Nucleation of superconductivity in a film in a stepped magnetic field

The linearized Ginzburg–Landau operator H = −∂²/∂x² + (−i∂/∂y − A(x))² acts in the continuum strip, with ∂ψ/∂x = ½ψ at x = 0 and ∂ψ/∂x = 0 at x = 2.5. The field B = A′ is 1 for 0 < x < 1 and 0.5 for 1 < x < 2.5, and A(0) = 0. Enclose E, the bottom of the spectrum.

Bounds are rounded outwards (lower ones down, upper ones up), and the least values of G and the parabolas' minima are rounded down. Gaps come from the printed numbers.

Here A = x and ½x + 0.5 in turn. For ψ = e^(iky)f(x), the potential for f is (A − k)², with lowest level E(k).

From above, take f = 7 + 6x − x² on 0 < x < 2.5.
x | ∫f² | ∫f′² | ∫Af² | ∫A²f²
0 to 1 | 1433/15 | 76/3 | 1673/30 | 4187/105
1 to 2.5 | 49023/160 | 21/2 | 551943/1280 | ≈620.668
The best k is ⟨A⟩ ≈ 1.2116, with energy 0.0892 + 1.6434 − 1.4680 + 0.0610 (the last from the boundary), so E ≤ 0.326.

At k = 1.2, for any continuous F, expanding ∫(f′ + Ff)² ≥ 0 bounds E(k) by the least of G = F′ − F² + (A − 1.2)².
x | F | G | least
0 to 0.25 | −0.5 − 0.32x | 0.87 − 2.72x + 0.8976x² | 0.246
0.25 to 0.5 | −0.6 + 0.08x | 1.16 − 2.304x + 0.9936x² | 0.256
0.5 to 0.75 | −0.7 + 0.28x | 1.23 − 2.008x + 0.9216x² | 0.242
0.75 to 1 | −0.76 + 0.36x | 1.2224 − 1.8528x + 0.8704x² | 0.240
1 to 1.25 | −0.76 + 0.36x | 0.2724 − 0.1528x + 0.1204x² | 0.240
1.25 to 1.5 | −0.76 + 0.36x | 0.2724 − 0.1528x + 0.1204x² | 0.269
1.5 to 1.75 | −0.64 + 0.28x | 0.3604 − 0.3416x + 0.1716x² | 0.234
1.75 to 2 | −0.57 + 0.24x | 0.4051 − 0.4264x + 0.1924x² | 0.248
2 to 2.25 | −0.41 + 0.16x | 0.4819 − 0.5688x + 0.2244x² | 0.241
2.25 to 2.5 | −0.23 + 0.08x | 0.5171 − 0.6632x + 0.2436x² | 0.258
The boundary terms have the right sign, as F(0) = −0.5 ≥ −0.5 and F(2.5) = −0.03 ≤ 0, so E(1.2) ≥ 0.234, against an uncertified estimate of 0.320.

A ranges from 0 to 1.75, and beyond those k the potential only rises. In between, E(k) − k² is a minimum of functions linear in k, so it's concave and lies above its chords. Fine step potentials bound E(k) at each node:
k | E(k) ≥ | parabola below E back to the last node (rounded) | its minimum
0 | 1.253 | – | –
0.9 | 0.392 | k² − 1.8567k + 1.2530 | 0.392 at 0.9
1.1 | 0.330 | k² − 2.3100k + 1.6610 | 0.330 at 1.1
1.22 | 0.318 | k² − 2.4200k + 1.7820 | 0.317 at 1.21
1.3 | 0.321 | k² − 2.4825k + 1.8583 | 0.317 at 1.241
1.75 | 0.519 | k² − 2.6100k + 2.0240 | 0.320 at 1.31
The weakest stretch, 1.22 to 1.3, gives E ≥ 0.317.

Finite elements at k = 1.233 give E ≤ 0.318821. Adding nodes where the bound is weakest, with each E(k) bounded to five places:
nodes | weakest k | lower | gap/max abs(B) | seconds
2 | 1.08 | 0.07 | 0.25 | 0.05
4 | 0.97 | 0.3138 | 0.0050 | 0.09
7 | 1.23 | 0.318759 | 6.2e-5 | 0.1
With 7 nodes, the parabolas stay above the unrounded upper bound outside [1.1, 1.3], so any minimizing k lies there.

At k = 1.233, ⟨x⟩ ≈ 1.55, ⟨(A − k)²⟩ ≈ 0.160 and E″ ≈ 1.4, and the regions hold 0.2128 and 0.7872 of the state (uncertified). The commutator bound H ≥ B ≥ 0.5 is false here, as it omits a boundary term.